Bounds on ground-state correlations in the ionic Hubbard model on the square lattice at n = 1

Spin-½ electrons move on an infinite two-dimensional lattice with sites A and B in each cell. Each cell's bonds, with the far end's cell offset in brackets, are A–B, B–A(1,0), B–A(0,1), B–A(1,1). Each site has four bonds.

  H = −Σ_bonds t T_ij + Σ_sites [(U/2) q_i² + ε q_i],

with T_ij = Σ_σ (c†_iσ c_jσ + h.c.) and q_i = n_i − 1. Here t = 1 and U = 8; ε = 0.5 on A; ε = −0.5 on B. There is n = 1 electron per site, and e is the ground-state energy per site. What can be proved about ⟨q(A00)⟩ and ⟨S(A00)·S(B00)⟩, with S_i the spin at i, and about other local means, in any ground state averaged over the translations and point symmetries of H? Sites are named by position, so B10 is site B of cell (1,0).

Bounds and proved ranges are rounded outwards (lower ends down, upper ends up). Percentages and ratios come from the printed numbers.

Averaging also over spin rotations and the particle–hole symmetry changes none of the means bounded here. The state's expectation values (moments) have the given density, and obey four more kinds of constraint. Minimizing and maximizing a mean over all symmetric moments that do so is a semidefinite program, whose dual certifies the range.

Positivity: ⟨O†O⟩ ≥ 0 for every O on one bond, and for all linear combinations of the following. Operators are taken from windows: those of radius 0 to 2, counted in bonds, around the sites A00 B00 A01 hold 3, 10 and 21 sites. The largest supplies c_i; b_i. That of radius 1 supplies S_i; {n_i, n_i²}; c_i c_i; c†_i c_j; c_i c_j; q_i c_j; S_i c_j; c†_i c_j c_j; S_i S_j. Here a pair i, j is a bond; b_iσ = (2n_i,−σ − 1)c_iσ. Adjoints and all spin components are included. Positivity is also imposed for all O on the sites B00 A01 B01 A11. These involve 734 moments and give e ≥ −0.626.

Energy: a ground state lies below every trial state. Uncorrelated sites, filled at random so as to minimize just the on-site terms, have energy 0. A Hartree–Fock state (local spins up to 0.45, hardly any net spin) gives e ≤ −0.470. Separate strips holding 7/8 of the bonds, in matrix-product states of bond dimension 120, give e ≤ −0.470. So the moments' energy is held below −0.470.

Stationarity: ⟨[H, O]⟩ = 0 for every number-conserving O. A search among O of low degree gave 17 independent equations with no new moments, raising the bound to −0.620. Examples follow. We write P_ij = c†_i↑ c†_i↓ c_j↓ c_j↑ + h.c., X_ij = Σ_σ (c†_iσ c_jσ + h.c.)(n_i,−σ − ½), Y_ij = Σ_σ (c†_iσ c_jσ + h.c.)(n_i,−σ − n_j,−σ)², S_ij = ½ c†_i σ c_j + h.c. (σ being the Pauli matrices) and R_kij = c†_k↑ c†_k↓ (c_i↓ c_j↑ + c_j↓ c_i↑) + h.c.
O = Σ_σ c†_iσ c_jσ − h.c., with i = B11, j = A11, gives after merging equivalent terms
  −2⟨q(A11)⟩ + 2⟨q(B11)⟩ − ⟨T(A11,B11)⟩ − 8⟨X(A11,B11)⟩ + 8⟨X(B11,A11)⟩ − 2⟨T(A11,A12)⟩ − ⟨T(A11,A22)⟩ + 2⟨T(B01,B11)⟩ + ⟨T(B00,B11)⟩ = 0.
Without stationarity, the moments found at the lowest and highest ⟨q(A00)⟩ make it 2.31 and −2.63.
O = Σ_σ (n_i,−σ − ½) c†_iσ c_jσ − h.c., with i = B11, j = A11, gives after merging equivalent terms
  −1 + 2⟨q(B11)²⟩ − ⟨q(A11) q(B11)⟩ + 4⟨S(A11)·S(B11)⟩ + 2⟨P(A11,B11)⟩ − ⟨X(B11,A11)⟩ + 4⟨Y(A11,B11)⟩ + 2⟨X(B01,B11)⟩ + ⟨X(B00,B11)⟩ − ⟨q(B11) T(A11,A12)⟩ + 4⟨S(B11)·S(A11,A12)⟩ + 2⟨R(B11,A11,A12)⟩ − 0.5⟨q(B11) T(A11,A22)⟩ + 2⟨S(B11)·S(A11,A22)⟩ + ⟨R(B11,A11,A22)⟩ = 0.
Without stationarity, the moments found at the lowest and highest ⟨q(A00)⟩ make it 0.43 and 0.36.

Stability: the state is a ground state of H − μN for some chemical potential μ, so ⟨O†[H − μN, O]⟩ ≥ 0. This is imposed for linear combinations of one-site operators from the window of radius 1. Particle–hole symmetry allows μ = 0, so they may add or remove particles. For Hermitian O it is the sum rule ⟨[O, [H, O]]⟩ ≥ 0:
  O = q(A00) gives 4⟨T(A00,B00)⟩ ≥ 0.

The table has the proved ranges as constraints are added, and then as some are weakened again.
constraints | ⟨q(A00)⟩ | ⟨S(A00)·S(B00)⟩ | seconds
single bonds and energy | −0.673 to 0.574 | −0.748 to 0.110 | <0.1
positivity and energy | −0.168 to 0.103 | −0.357 to −0.023 | 8
+ stationarity | −0.079 to 0.021 | −0.340 to −0.024 | 8
+ stability | −0.075 to 0.020 | −0.340 to −0.024 | 8
no energy ceiling | −0.107 to 0.047 | −0.342 to 0.250 | 8
no energy ceiling and no stability | −0.829 to 0.896 | −0.343 to 0.250 | 7
For ⟨q(A00)⟩, stationarity narrows the range by 63%, and stability then narrows it by 5.0%. With no ceiling it is 1.6 times as wide, and there stability cuts 91% of the range. For ⟨S(A00)·S(B00)⟩, stationarity narrows the range by 5.4%. With no ceiling it is 1.9 times as wide.

With all constraints, the proved ranges are these, beside uncertified values.
mean | bonds apart | proved range | best trial state | mean field
⟨q(A00)⟩ | 0 | −0.075 to 0.020 | −0.018 | −0.019
⟨T(A00,B00)⟩ | 1 | 0.380 to 0.700 | 0.424 | 0.439
⟨S(A00)·S(B00)⟩ | 1 | −0.340 to −0.024 | −0.255 | −0.216
⟨q(A00) q(B00)⟩ | 1 | −0.080 to 0.016 | −0.022 | −0.025
⟨P(A00,B00)⟩ | 1 | −0.006 to 0.060 | 0.021 | 0.024

The sign of the spin correlation is antiferromagnetic for ⟨S(A00)·S(B00)⟩. The ranges exclude none of the mean-field values. The energy itself is known to 32% of the 0.470 gained over the uncorrelated sites: −0.620 ≤ e ≤ −0.470.